Slowest relaxation of collisions that conserve two charges

N particles react by
A + C ⇌ 2B, k = 3 forward, 1 back
A + E ⇌ B + D, k = 3 forward, 3 back
A + F ⇌ B + E, k = 1 forward, 2 back
A + F ⇌ C + D, k = 1 forward, 6 back
B + E ⇌ C + D, k = 3 forward, 9 back
B + F ⇌ C + E, k = 1 forward, 6 back
D + F ⇌ 2E, k = 1 forward, 2 back
at rates k·nn′/N, or k·n(n − 1)/N for like reactants. Bound the master equation's least nonzero decay rate Δ, over all compositions, as N → ∞.

All bounds are rounded outwards (lower ones down, upper ones up).

Write dp/dt = −Hp/N. Detailed balance holds at A:B:C:D:E:F = 3:3:1:1:1:2, so H is similar to a sum of positive terms hᵢⱼ, one for each pair of particles. It conserves n(B) + 2n(C) − 2n(D) − n(E) and n(B) + 2n(C) − n(D) + n(F). Two particles: H = [[3,−2], [−3,2]] on AC,BB; H = [[3,−3], [−3,3]] on AE,BD; H = [[2,−2,−6], [−1,5,−9], [−1,−3,15]] on AF,BE,CD; H = [[1,−6], [−1,6]] on BF,CE; H = [[1,−4], [−1,4]] on DF,EE; and H = 0 on any other pair. So a pair term has norm at most 17.404.

Upper bounds. The fractions obey a′ = −3ac − 3ae − 2af + b² + 3bd + 2be + 6cd, b′ = 6ac + 3ae + af − 2b² − 3bd − 5be − bf + 9cd + 6ce, c′ = −3ac + af + b² + 3be + bf − 15cd − 6ce, d′ = 3ae + af − 3bd + 3be − 15cd − df + 2e², e′ = −3ae + af + 3bd − 5be + bf + 9cd − 6ce + 2df − 4e², f′ = −2af + 2be − bf + 6cd + 6ce − df + 2e². Near an equilibrium, linear observables are eigenfunctions up to an error of order 1/√N, so each nonzero eigenvalue x of the linearized dynamics is at least Δ. Among the species present, its matrix is minus the Jacobian. For absent species it is instead minus the rate matrix of one such particle in that background, which counts as lost when a reaction leaves two of them. A search for equilibria with low x gave these examples. By composition A:B:C:D:E:F,
0:0:0:1:0:0 has [[0,0,0,0,0,0], [0,3,0,0,0,0], [0,0,15,0,0,0], [0,0,0,0,0,0], [0,0,0,0,0,0], [0,0,0,0,0,1]], x³(x − 1)(x − 3)(x − 15) = 0, so Δ ≤ 1.
0:0:0:0:0:1 has [[2,0,0,0,0,0], [0,1,0,0,0,0], [0,0,0,0,0,0], [0,0,0,1,0,0], [0,0,0,0,0,0], [0,0,0,0,0,0]], x³(x − 1)²(x − 2) = 0, so Δ ≤ 1.
1:0:0:2:0:0 has [[0,0,0,0,0,0], [0,6,0,0,−3,0], [0,0,33,0,0,−1], [0,0,0,0,0,0], [0,−6,0,0,3,0], [0,0,−12,0,0,4]]/3, x³(x − 3)(3x² − 37x + 40) = 0, so Δ ≤ (37 − √889)/6 ≤ 1.198.
0:0:1:0:0:12 has [[27,0,0,−6,0,0], [0,12,0,0,−6,0], [0,0,0,0,0,0], [−12,0,0,27,0,0], [0,−12,0,0,6,0], [0,0,0,0,0,0]]/13, x³(13x − 18)(169x² − 702x + 657) = 0, so Δ ≤ 18/13.
0:0:0:1:6:72 has [[162,−15,−6,0,0,0], [−90,105,−45,0,0,0], [−72,−90,51,0,0,0], [0,0,0,72,−24,1], [0,0,0,−144,48,−2], [0,0,0,72,−24,1]]/79, x³(79x − 121)(6241x² − 25122x + 24795) = 0, so Δ ≤ 121/79.
243:27:1:2187:243:54 has [[840,−7101,−12393,−87,675,486], [−789,7938,−22599,72,−600,−216], [−51,−837,34992,15,−75,−270], [−783,5832,32805,150,−1782,1944], [675,−5400,−18225,−198,2814,−4644], [108,−432,−14580,48,−1032,2700]]/2755, so Δ ≤ 1.710.

Lower bounds. H² sums products of pair terms that coincide (≥ 0), share one particle (T) or are disjoint (R ≥ 0). If T + tR ≥ κH for n particles and some fixed t, averaging over the n-subsets of N particles gives T + tR(n − 3)/(N − 3) ≥ κH(N − 2)/(n − 2). For large N the left side is at most H², so Δ ≥ κ/(n − 2). For n = 3, κ is the least generalized eigenvalue away from the zero mode. On the classes of connected states on which H acts, leaving out repeated spectra:
AAC,ABB: H = [[6,−2], [−6,2]], T = [[18,−6], [−18,6]], κ = 3
AAF,ABE,ACD,BBD: H = [[4,−2,−6,0], [−2,8,−9,−6], [−2,−3,18,−2], [0,−3,−3,8]], T = [[8,−10,−30,24], [−10,41,−30,−42], [−10,−10,96,−24], [12,−21,−36,42]], 19κ³ − 227κ² + 666κ − 99 = 0, κ = 0.1569
ABC,BBB: H = [[3,−6], [−3,6]], T = [[12,−24], [−12,24]], κ = 4
ABF,ACE,BBE,BCD: H = [[3,−6,−4,−6], [−1,12,−2,−3], [−1,−3,12,−9], [−1,−3,−6,18]], T = [[6,−18,−20,12], [−3,90,−16,−48], [−5,−24,90,−81], [2,−48,−54,117]], 15κ³ − 268κ² + 1386κ − 1642 = 0, κ = 1.678
ACF,BBF,BCE,CCD: H = [[5,−2,−2,−12], [−3,4,−6,0], [−1,−2,11,−18], [−1,0,−3,30]], T = [[18,−4,12,−216], [−6,10,−42,144], [6,−14,93,−378], [−18,8,−63,450]], 31κ³ − 664κ² + 2889κ − 2610 = 0, κ = 1.232
ADF,AEE,BDE,CDD: H = [[3,−4,−2,−12], [−1,10,−3,0], [−1,−6,8,−18], [−1,0,−3,30]], T = [[10,−20,22,−192], [−5,66,−34,66], [11,−68,66,−324], [−16,22,−54,450]], 55κ³ − 1278κ² + 6964κ − 6414 = 0, κ = 1.153
AEF,BDF,BEE,CDE: H = [[5,−3,−4,−6], [−3,5,−4,−6], [−1,−1,14,−9], [−1,−1,−6,21]], T = [[14,−2,−36,−18], [−2,14,−8,−60], [−9,−2,130,−129], [−3,−10,−86,207]], 40κ³ − 760κ² + 3947κ − 4978 = 0, κ = 1.866
AFF,BEF,CDF,CEE: H = [[4,−2,−6,0], [−2,6,−9,−12], [−2,−3,16,−4], [0,−1,−1,16]], T = [[8,−6,−18,48], [−6,18,0,−144], [−6,0,36,−72], [4,−12,−18,168]], 17κ³ − 240κ² + 648κ − 486 = 0, κ = 1.437
BCF,CCE: H = [[1,−12], [−1,12]], T = [[6,−72], [−6,72]], κ = 6
BFF,CEF: H = [[2,−6], [−2,6]], T = [[2,−6], [−2,6]], κ = 1
DEF,EEE: H = [[1,−12], [−1,12]], T = [[8,−96], [−8,96]], κ = 8
So Δ ≥ 0.156.
For n = 4, t = 1, κ is the least generalized eigenvalue away from the zero mode. On the worst classes of connected states on which H acts, leaving out repeated spectra:
AAAF,AABE,AACD,ABBD: H = [[6,−2,−6,0], [−3,11,−9,−6], [−3,−3,21,−2], [0,−6,−6,8]], T + R = [[24,−20,−60,24], [−30,100,−60,−60], [−30,−20,210,−30], [36,−60,−90,66]], 11κ³ − 233κ² + 1350κ − 1350 = 0, κ = 1.256
AADF,AAEE,ABDE,ACDD,BBDD: H = [[5,−4,−2,−12,0], [−1,16,−3,0,0], [−2,−12,11,−18,−12], [−2,0,−3,33,−2], [0,0,−3,−3,14]], T + R = [[28,−40,12,−252,48], [−10,204,−61,66,36], [12,−244,161,−384,−192], [−42,44,−64,642,−48], [12,36,−48,−72,156]], 305κ⁴ − 14134κ³ + 217174κ² − 1217223κ + 1680048 = 0, κ = 2.012
ADDF,ADEE,BDDE,CDDD: H = [[4,−4,−2,−18], [−2,10,−6,0], [−1,−6,11,−27], [−1,0,−3,45]], T + R = [[22,−24,44,−576], [−12,88,−86,198], [22,−86,150,−972], [−32,22,−108,1350]], 35κ³ − 1475κ² + 13162κ − 22530 = 0, κ = 2.248
BFFF,CEFF: H = [[3,−6], [−3,6]], T + R = [[6,−12], [−6,12]], κ = 2
So Δ ≥ 0.628.

Lower bounds on Δ as n grows. Knabe's version uses only the n-particle gap ε and the pair term's norm, and the other columns are κ/(n − 2):
n | largest matrix | gap ε of H ≥ | Knabe (ε − 17.404)/(n − 2) | t = 0 | t = 1 | t = 100 | seconds
3 | 4 | 5.105 | none | 0.156 | 0.156 | 0.156 | 0.1
4 | 8 | 6.272 | none | 0.628 | 0.628 | 0.628 | 0.2
5 | 10 | 7.665 | none | 0.870 | 0.870 | 0.870 | 0.3
7 | 20 | 10 | none | 1 | 1 | 1 | 0.8
10 | 47 | 13 | none | 1 | 1 | 1 | 3

So Δ = 1 exactly. A worst state (uncertified) at n = 10, t = 100 has mean composition ≈0:6:4:≈0:4:86%, against 0:0:0:0:0:100% for the nearest tied best equilibrium above.